Ground-state bootstrap of a Kerr oscillator with one-photon driving

A bosonic mode a has, with no cut-off on the number of quanta,
  H = 0.25a†³a³ + 0.5a†²a² − 3a†a − (a† + a) − 0.25(a†²a + a†a²).
Bound its lowest eigenvalue E₀ on both sides.

Bounds, including derived ones, are rounded outwards (lower ones down, upper ones up). Widths and growth factors come from the printed numbers, and keep two significant digits.

Means are taken in a ground state, averaged over complex conjugation, so they are real. The equation of motion is
  [a, H] = 0.75a†²a³ + a†a² − 0.5a†a − 0.25a² − 3a − 1
For y(m, n) = ⟨a†ᵐaⁿ⟩, stationarity is the recursion
  0.75(m − n) y(m + 2, n + 2) + 0.25(m − n)(3m + 3n + 1) y(m + 1, n + 1) − 0.25(m − 2n) y(m + 1, n) − 0.25(2m − n) y(m, n + 1) + 0.25(m − n)(m² + mn + n² − m − n − 12) y(m, n) + 0.25n(n + 3) y(m, n − 1) − 0.25m(m + 3) y(m − 1, n) = 0
Some of its first cases, as ⟨[O, H]⟩ = 0, are
  O = a: 0.75⟨a†²a³⟩ + ⟨a†a²⟩ − 0.25⟨a²⟩ − 0.5⟨a†a⟩ − 3⟨a⟩ − 1 = 0
  O = a²: 1.5⟨a†²a⁴⟩ + 3.5⟨a†a³⟩ − 0.5⟨a³⟩ − ⟨a†a²⟩ − 5⟨a²⟩ − 2.5⟨a⟩ = 0
  O = a†a²: 0.75⟨a†³a⁴⟩ + 2.5⟨a†²a³⟩ − 0.75⟨a†²a²⟩ − 2⟨a†a²⟩ + ⟨a²⟩ − 2.5⟨a†a⟩ = 0
  O = a³: 2.25⟨a†²a⁵⟩ + 7.5⟨a†a⁴⟩ − 0.75⟨a⁴⟩ − 1.5⟨a†a³⟩ − 4.5⟨a³⟩ − 4.5⟨a²⟩ = 0
No operator lowers the ground energy, so ⟨O†[H, O]⟩ ≥ 0:
  O = a: −0.75⟨a†³a³⟩ − ⟨a†²a²⟩ + 0.75⟨a†a²⟩ + 3⟨a†a⟩ + ⟨a⟩ ≥ 0
  O = a†: 0.75⟨a†³a³⟩ + 3.25⟨a†²a²⟩ − 0.75⟨a†a²⟩ − ⟨a†a⟩ − 2⟨a⟩ − 3 ≥ 0
  O = a†a: 0.25⟨a†a²⟩ + ⟨a⟩ ≥ 0
  O = a²: −1.5⟨a†⁴a⁴⟩ − 3.5⟨a†³a³⟩ + 1.5⟨a†²a³⟩ + 5⟨a†²a²⟩ + 2.5⟨a†a²⟩ ≥ 0
  O = a†²: 1.5⟨a†⁴a⁴⟩ + 15.5⟨a†³a³⟩ − 1.5⟨a†²a³⟩ + 34⟨a†²a²⟩ − 9.5⟨a†a²⟩ + ⟨a†a⟩ − 10⟨a⟩ − 10 ≥ 0

For a short certificate, H equals −8.64 + v†Gv, where the positive pivots of G's Gaussian elimination show that it is a sum of squares:
  v = (a†a², a†a, a, 1), G = [0.25, 0, −0.13995, −0.6141; 0, 0.5299, 0.3641, −1.934; −0.13995, 0.3641, 0.3381, −1; −0.6141, −1.934, −1, 8.64], pivots ≈ 0.25, 0.53, 0.0096, 0.050
So E₀ ≥ −8.64.

By themselves, squares O†O with O above degree 3 add nothing, since their leading terms can't cancel. They count in the rows that impose both ⟨O†O⟩ ≥ 0 and ⟨O†[H, O]⟩ ≥ 0. The table has the least and greatest ⟨H⟩ that the constraints allow, for all O up to a degree, from exactly checked semidefinite duals. The width between them is relative to 2.24, the best upper bound's gain over the best coherent state, whose energy is about −6.250.

constraints | free moments | lower | upper | width | seconds
squares only | 15 | −8.4915 | none | — | 0.01
both, degree 3 | 17 | −8.4913 | −8.38 | 0.050 | 0.05
both, degree 4 | 22 | −8.48837651 | −8.48837593 | 2.6×10⁻⁷ | 0.08

A trial state with 70 oscillator states gives E₀ ≤ −8.48837647. With constraints left out at degree 4, each bound's distance from the opposite end of the best interval, [−8.48837651, −8.48837647], grows by the factor in brackets:

restriction | lower | upper
O above degree 3 only annihilates | −8.4907 (×58000) | −8.401 (×1.5×10⁵)
O above degree 3 has at most one creation operator | −8.4897 (×33000) | −8.459 (×51000)
⟨O†[H, O]⟩ ≥ 0 only to degree 3, stationarity kept | −8.48864 (×6600) | −8.4800 (×14000)
⟨O†O⟩ only to degree 3 | −8.48934 (×24000) | −8.467 (×37000)

With ⟨H⟩ at most the trial state's energy, the constraints bound other means, beside uncertified values.

mean of | certified at degree 4 | an optimum with squares only
a†a | [2.66223, 2.66225] | 2.66
a†²a² | [4.98989, 4.98990] | 4.99
a† + a | [2.83487, 2.83488] | 2.83
a†² + a² | [2.65984, 2.65985] | 2.65

The best coherent state, rounded to a = 1.4, gives E₀ ≤ −6.248. On the Fock states |1⟩, |2⟩, |3⟩, |4⟩, |5⟩,
  H = [−3, −1.25√2, 0, 0, 0; −1.25√2, −5, −1.5√3, 0, 0; 0, −1.5√3, −4.5, −3.5, 0; 0, 0, −3.5, 0, −2√5; 0, 0, 0, −2√5, 10],
and the vector (0.29, 0.89, 1, 0.47, 0.11) gives E₀ ≤ −8.477. The ratio ⟨a†²a²⟩/⟨a†a⟩² is in [0.7040, 0.7041], so the number distribution is narrower than Poisson's. The variance of a + a† is in [0.9477, 0.9479], below the vacuum's 1.